Anisotropic Rabi model with a Kerr term: fourth level of a sector

A doublet (σz = ±1, σ₊ = σ₋† = |↑⟩⟨↓|) couples to an untruncated oscillator a. In units of a's quantum,
H = a†a + 0.25σz + 0.1a†²a² + 0.2(aσ₊ + a†σ₋) + 0.8(a†σ₊ + aσ₋).
Enclose the fourth-lowest eigenvalue E among the states that H connects to |0,↓⟩ (no quanta).

Bounds are rounded outwards (lower ones down, upper ones up). Gaps come from the printed numbers.

aσ₊ annihilates |0,↓⟩, and a†σ₊ and a†σ₋ alternately generate |0,↓⟩, |1,↑⟩, |2,↓⟩, |3,↑⟩, |4,↓⟩, …. In this chain d(n) = ⟨n|H|n⟩ and β(n) = ⟨n−1|H|n⟩², counting sites from 0.
|2j,↓⟩: d(2j) = 2j − 0.25 + 0.1(2j)(2j−1) = 0.4j² + 1.8j − 0.25, β(2j) = 0.04(2j).
|2j+1,↑⟩: d(2j+1) = (2j+1) + 0.25 + 0.1(2j+1)(2j) = 0.4j² + 2.2j + 1.25, β(2j+1) = 0.64(2j+1).
Thus d = −0.25, 1.25, 1.95, 3.85, 4.95, 7.25, 8.75, 11.45, … and β = 0, 0.64, 0.08, 1.92, 0.16, 3.2, 0.24, 4.48, ….

For any weight q > 0, a link can lower the energy by at most qψ(n)² + (β/q)ψ(n−1)², by a completed square. So H ≥ diag R, with R(n) = d(n) − q(n) − β(n+1)/q(n+1) and q(0) = 0. For the tail, q(2j) = 0.64(2j) and q(2j+1) = 0.64(2j+1) give
R(2j) = 0.4j² + 1.8j − 0.25 − 0.64(2j) − 1 = 0.4j² + 0.52j − 1.25,
R(2j+1) = 0.4j² + 2.2j + 1.25 − 0.64(2j+1) − 0.0625 = 0.4j² + 0.92j + 0.5475.
Beyond site 7, R(n) ≥ R(8) = 7.23 ≥ x = 3.841, so there the pivots of H − x, eliminated inwards by p(n) = d(n) − x − β(n+1)/p(n+1), are at least q(n). From q(8) = 5.12, rounding down:
p(7): 7.609 − 0.32/5.12 → 7.546
p(6): 4.909 − 4.48/7.546 → 4.315
p(5): 3.409 − 0.24/4.315 → 3.353
p(4): 1.109 − 3.2/3.353 → 0.154
p(3): 0.009 − 0.16/0.154 → −1.03
p(2): −1.891 + 1.92/1.03 → −0.027
p(1): −2.591 + 0.08/0.027 → 0.371
p(0): −4.091 − 0.64/0.371 → −5.817
With three negative pivots, Sylvester's law of inertia allows at most three levels below x, so E ≥ 3.841.

Cutting the chain after site 7 can only raise each level (Ritz). At x = 3.843, rounding up:
p(7): 7.607 → 7.607
p(6): 4.907 − 4.48/7.607 → 4.319
p(5): 3.407 − 0.24/4.319 → 3.352
p(4): 1.107 − 3.2/3.352 → 0.153
p(3): 0.007 − 0.16/0.153 → −1.038
p(2): −1.893 + 1.92/1.038 → −0.043
p(1): −2.593 + 0.08/0.043 → −0.732
p(0): −4.093 + 0.64/0.732 → −3.218
Four are negative, so E < 3.843.

Likewise, with more digits and enough sites to converge, for levels 1 to 5:
level | uncoupled | lower | upper
1 | −0.25 | −0.6027 | −0.6026
2 | 1.25 | 1.1072 | 1.1073
3 | 1.95 | 1.6984 | 1.6985
4 | 3.85 | 3.8418 | 3.8419
5 | 4.95 | 4.7054 | 4.7055
Levels 2 and 3 stay at least 0.591 apart.

Levels 3 to 5 have the mean spacing D ≈ 1.50. Each row is a separate certificate, whose pivots keep more digits than the worked ones.
last site kept | lower (pivots) | upper (chain cut there) | gap/D | time
3 | 1.39 (tail) | 4.59 | 2.1 | 4 ms
4 | 3.80 | 4.38 | 0.39 | 3 ms
5 | 3.840 | 3.853 | 0.0087 | 4 ms
6 | 3.8407 | 3.8431 | 0.0016 | 3 ms
8 | 3.84181587 | 3.84181663 | 5.1e-7 | 3 ms
9 | 3.8418163013 | 3.8418163031 | 1.2e-9 | 4 ms
(tail): set by the least R further out.

The uncertified eigenvector's largest weights are 66% on |4,↓⟩, 19% on |5,↑⟩ and 10% on |3,↑⟩, with ⟨a†a⟩ ≈ 3.99 and ⟨σz⟩ ≈ −0.429.